TM gap above band 1 of a centred rectangular photonic crystal of round rods, with plane group c2mm

Light in the plane of an infinite crystal obeys −∇²E = (2πν)² εE, for the field perpendicular to the plane, where ν is 1 over the vacuum wavelength. The cell is spanned by perpendicular vectors of lengths 1 and 1.5, with the extra translation (1/2, 1/2). With centres in fractional coordinates, ε = 16 in a disc of radius 0.28 centred at (0, 0); and ε = 1 elsewhere. Bound max ν₁(k) and min ν₂(k) over the Brillouin zone.

Bounds, including that on |k|, are rounded outwards (lower ones down, upper ones up). So are the percentages that bound gap/midgap, which come from the printed bounds on ν.

Wave vectors are listed in the reciprocal basis, so exp(2πi G·r) is periodic for integers G = (h, j) with h + j even, and |G|² = h² + (4/9)j². The discs fill f = 2×π×0.28²/1.5 ≈ 0.3284 of the cell. So ε has mean 5.926 and Fourier coefficients 15 × f F S, where F = 2J₁(x)/x at x = 2π|G| × radius, and S is the mean of exp(−2πi G·r) over the centres. These are the first few, with each entry calculated from unrounded values:

G | G² | x | F | S | coefficient
(1, 1) | 13/9 | 2.11 | 0.536 | 1 | 2.641
(0, 2) | 16/9 | 2.35 | 0.453 | 1 | 2.231
(2, 0) | 4 | 3.52 | 0.074 | 1 | 0.363
(1, 3) | 5 | 3.93 | −0.021 | 1 | −0.102
(2, 2) | 52/9 | 4.23 | −0.070 | 1 | −0.346
(0, 4) | 64/9 | 4.69 | −0.118 | 1 | −0.582
(3, 1) | 85/9 | 5.41 | −0.128 | 1 | −0.629

Write [g] for a function's matrix in the kept plane waves. Ritz's method, with [ε], gives upper bounds. By Cauchy–Schwarz, multiplication by a positive g is at least the operator that is [1/g]⁻¹ on those waves and 0 on the rest. Apply that to g = c − ε, with a constant c > 16. The omitted waves then decouple and see ε = c. So replacing [ε] by c − [1/g]⁻¹ gives lower bounds, so long as each omitted wave has |k + G|² ≥ cν².

For example, at k = (1/2, 1/2) keep the two waves with |k + G|² = 13/36, the next having 1.25. The better standing wave puts 0.3284 + 0.1761 of its square in the discs, so its Ritz value is ν² ≈ (13/36)/(0.5045×16 + 0.4955×1), and ν₁ ≤ 0.206. For ν = 0.184, c ≈ 36.92, and the replacement's larger eigenvalue is c − 1/(0.5045×0.047801 + 0.4955×0.027840) ≈ 10.54, at most |k|²/ν² ≈ 10.67. So ν₁ ≥ 0.184 there.

Symmetry and time reversal leave 1/4 of the zone, a quadrilateral with corners Γ = (0, 0), (0, 1), (13/18, 0) and (5/18, 1). There |k| ≤ 0.723, so c = (least omitted |G| − 0.723)²/0.41², rounded down, serves up to ν = 0.41. Where a coarse search puts the edges:

waves | next G² | c | ν₁ at (5/24, 1) | ν₂ at (1/2, 1/2) | time
17 | 64/9 | 22.4 | [0.2031, 0.2111] | [0.269, 0.294] | 6 ms
43 | 20 | 83.6 | [0.20993, 0.21073] | [0.2894, 0.2923] | 15 ms
133 | 541/9 | 294 | [0.21056, 0.21069] | [0.29149, 0.29189] | 38 ms
347 | 149 | 784 | [0.210651, 0.210678] | [0.291746, 0.291835] | 0.3 s

With 347 waves, the symmetry points and corners have:

k | vacuum ν² | ν₁ | ν₂
Γ | 0, 13/9 (×4) | [0.000, 0.001] | [0.380, 0.381]
(1/2, 1/2) | 13/36 (×2) | [0.191, 0.193] | [0.291, 0.292]
(0, 1) | 4/9 (×2) | [0.208, 0.209] | [0.303, 0.304]
(13/18, 0) | 0.52 (×3) | [0.210, 0.211] | [0.321, 0.322]

The quadratic form is convex in k. So on a triangle, the top Ritz value in the centre's lowest state is greatest at a corner, and bounds ν₁ from above. Five triangles give ν₁ ≤ 0.2545:

corners | its ν there
Γ, (0, 1), (5/18, 1) | 0.0908, 0.2371, 0.2545
Γ, (13/36, 0), (1/2, 1/2) | 0.0380, 0.1413, 0.2306
Γ, (1/2, 1/2), (5/36, 1/2) | 0.0377, 0.2308, 0.1415
(5/36, 1/2), (1/2, 1/2), (5/18, 1) | 0.1655, 0.2024, 0.2334
(13/36, 0), (13/18, 0), (1/2, 1/2) | 0.1645, 0.2322, 0.2029

For ν₂, take the lower-bound form, replace it by its tangent in k at the centre, and add a large penalty, of rank one, on its own lowest state there. The least eigenvalue is then at most ν₂², and concave in k, so it's least at a corner. Five triangles give ν₂ ≥ 0.2589:

corners | its ν there
Γ, (0, 1), (5/18, 1) | 0.3554, 0.2724, 0.2793
Γ, (13/36, 0), (1/4, 1/4) | 0.3752, 0.3330, 0.3391
Γ, (1/2, 1/2), (5/18, 1) | 0.3578, 0.2589, 0.2700
(1/4, 1/4), (13/36, 0), (1/2, 1/2) | 0.3382, 0.3330, 0.2628
(13/36, 0), (13/18, 0), (1/2, 1/2) | 0.3224, 0.3067, 0.2698

Now bisect the worst cell repeatedly, each half keeping its parent's bound if that is better.

triangles | max ν₁ ≤ | min ν₂ ≥ | gap/midgap ≥ | time
2 + 2 | 0.2624 | 0.2420 | not proved | 0.1 s
5 + 5 | 0.2545 | 0.2589 | 1.7% | 0.5 s
20 + 20 | 0.2189 | 0.2843 | 25.9% | 2.0 s
80 + 80 | 0.2109 | 0.2917 | 32.1% | 8.1 s
240 + 80 | 0.2108 | 0.2917 | 32.1% | 11 s

So 0.2108 < ν < 0.2917 has no TM mode. Conversely ν₁ ≥ 0.2107 at (15/64, 1) and ν₂ ≤ 0.291835 at (1/2, 1/2), which encloses both edges and limits the ratio to 32.3%. Before rounding, the cutoff's uncertainty in those two levels makes up 89% of the enclosures' combined width. Those two Ritz states hold 98% and 87% of their electric energy where ε = 16.

TE modes fill this gap: band 1 runs from 0 at Γ to above 0.327 at (13/18, 0).

With 149 waves and other sizes:

radius | max ν₁ | min ν₂
0.235 | [0.228, 0.230] | [0.347, 0.349]
0.265 | [0.215, 0.217] | [0.308, 0.309]
0.295 | [0.205, 0.207] | [0.275, 0.277]
0.325 | [0.198, 0.200] | [0.248, 0.249]

Raising ε anywhere lowers every frequency, so 0.23 < ν < 0.248 stays free of TM modes even if each radius errs independently by up to 0.045.